A particle in a decomino

· A B ·
· C D E
F G H I
J · · ·

A to J are unit squares. Bound the lowest eigenvalue λ of the continuum −∇² in the lettered region, with ψ = 0 on its walls. Where is the coarse lower bound's slack?

Bounds are rounded outwards (lower ones down, upper ones up). Gaps come from the printed bounds.

Enlarging the region lowers λ, so the enclosing 4×4 box gives λ ≥ π²(1/16 + 1/16) ≥ 1.233. Rounding it into a disc of the same area 10 also lowers it (Faber–Krahn), so λ ≥ 2.4048²π/10 ≥ 1.816. Along a wall-to-wall chord of length ℓ, the kinetic energy is at least π²/ℓ² per unit probability. Summed over the axis-parallel chords through a point, 1/ℓ² is 1/16 + 1/9 = 25/144 in G and H; 1/9 + 1/9 = 2/9 in C and D; 1/16 + 1/4 = 5/16 in F and I; 1/9 + 1/4 = 13/36 in A, B and E; 1/4 + 1 = 5/4 in J. So λ ≥ 25π²/144 ≥ 1.713.

The inscribed 2×3 rectangle ABCDGH gives λ ≤ 13π²/36 ≤ 3.565. A better trial state mixes the normalized ground states of two rectangles, each extended by zero: u₁ on ABCDGH (2×3, level 3.565) and u₂ on CDEGHI (3×2, level 3.565). Where they overlap, (∫uᵢuⱼ, ∫∇uᵢ·∇uⱼ) is (0.656, 1.44) for u₁u₂. These are rounded to the safe side, and ψ = u₁ + u₂ has ∫ψ² ≥ 3.312 and ∫|∇ψ|² ≤ 10.01, so λ ≤ 3.023.

Hersch's method gives each shared edge its own number p, and adds p∫ψ² over that edge to the energy on one side and −p∫ψ² on the other, which changes nothing in total. Each square then separates into intervals with these Robin coefficients at their ends (∞ at walls), and λ is at least the lowest square's level. The table gives each interval's two coefficients and its ground state, with rounded constants and coordinates measured within the square, and adds up the exact levels, each rounded down.

square | x ends: ground state | y ends: ground state | level ≥
A | (∞, −0.4): sin(1.26x) | (−0.6, ∞): sin(1.05(1−y)) | 1.598 + 1.108 = 2.706
B | (0.4, ∞): sin(1.79(1−x)) | (−1.2, ∞): sinh(0.790(1−y)) | 3.206 − 0.625 = 2.581
C | (∞, −0.3): sin(1.35x) | (0.2, 0.6): cos(0.848y − 0.23) | 1.829 + 0.718 = 2.547
D | (0.3, 1.2): cos(1.10x − 0.27) | (0.4, 1.2): cos(1.14y − 0.34) | 1.203 + 1.310 = 2.513
E | (−1.2, ∞): sinh(0.790(1−x)) | (0.4, ∞): sin(1.79(1−y)) | −0.625 + 3.206 = 2.581
F | (∞, −1.9): sinh(1.80x) | (2.7, ∞): sin(2.41(1−y)) | −3.236 + 5.819 = 2.583
G | (1.9, −0.4): sin(0.698x + 0.35) | (∞, −0.2): sin(1.43y) | 0.487 + 2.050 = 2.537
H | (0.4, 0.6): cos(0.956x − 0.40) | (∞, −0.4): sin(1.26y) | 0.914 + 1.598 = 2.512
I | (−0.6, ∞): sin(1.05(1−x)) | (∞, −0.4): sin(1.26y) | 1.108 + 1.598 = 2.706
J | (∞, ∞): sin(πx) | (∞, −2.7): sinh(2.67y) | 9.869 − 7.153 = 2.716

Hence λ ≥ 2.512, set by H. Subdividing tightens this. Each row below uses the optimal p on its grid for the lower bound, and Rayleigh–Ritz with piecewise biquadratic functions for the upper one. Graded parts grow as 1:3:5:… from both ends.

parts per side | numbers p | functions | lower | upper | gap/upper | time
1 | 12 | 25 | 2.549 | 2.718 | 6.2% | 5 ms
2 equal | 64 | 129 | 2.611 | 2.696 | 3.2% | 10 ms
4 equal | 288 | 577 | 2.649 | 2.689 | 1.5% | 20 ms
8 equal | 1216 | 2433 | 2.668 | 2.686 | 0.67% | 0.2 s
8 graded | 1216 | 2433 | 2.6754 | 2.6843 | 0.33% | 80 ms
16 graded | 4992 | 9985 | 2.6814 | 2.6840 | 0.097% | 0.4 s

The certificate's 2.512 closes 80% of the gap between Faber–Krahn's 1.816 and the upper bound 2.6840.

With undivided squares, the best p makes all 10 levels equal, and their Lagrange multipliers act as probabilities. On the best trial state the 10 inequalities have a total slack of 2.6840 − 2.549 ≈ 0.14. The shares, uncertified, are:

square | multiplier | trial probability | slack
D | 36.3% | 36.0% | 52.7%
C | 17.3% | 18.0% | 2.2%
H | 15.9% | 17.4% | 0.8%
G | 8.5% | 8.2% | 22.1%
B | 6.2% | 5.8% | 7.7%
E | 6.1% | 5.7% | 7.7%
A | 4.6% | 4.4% | 0.6%
I | 4.5% | 4.3% | 0.6%
F | 0.5% | 0.2% | 5.4%
J | 0.1% | <0.1% | 0.2%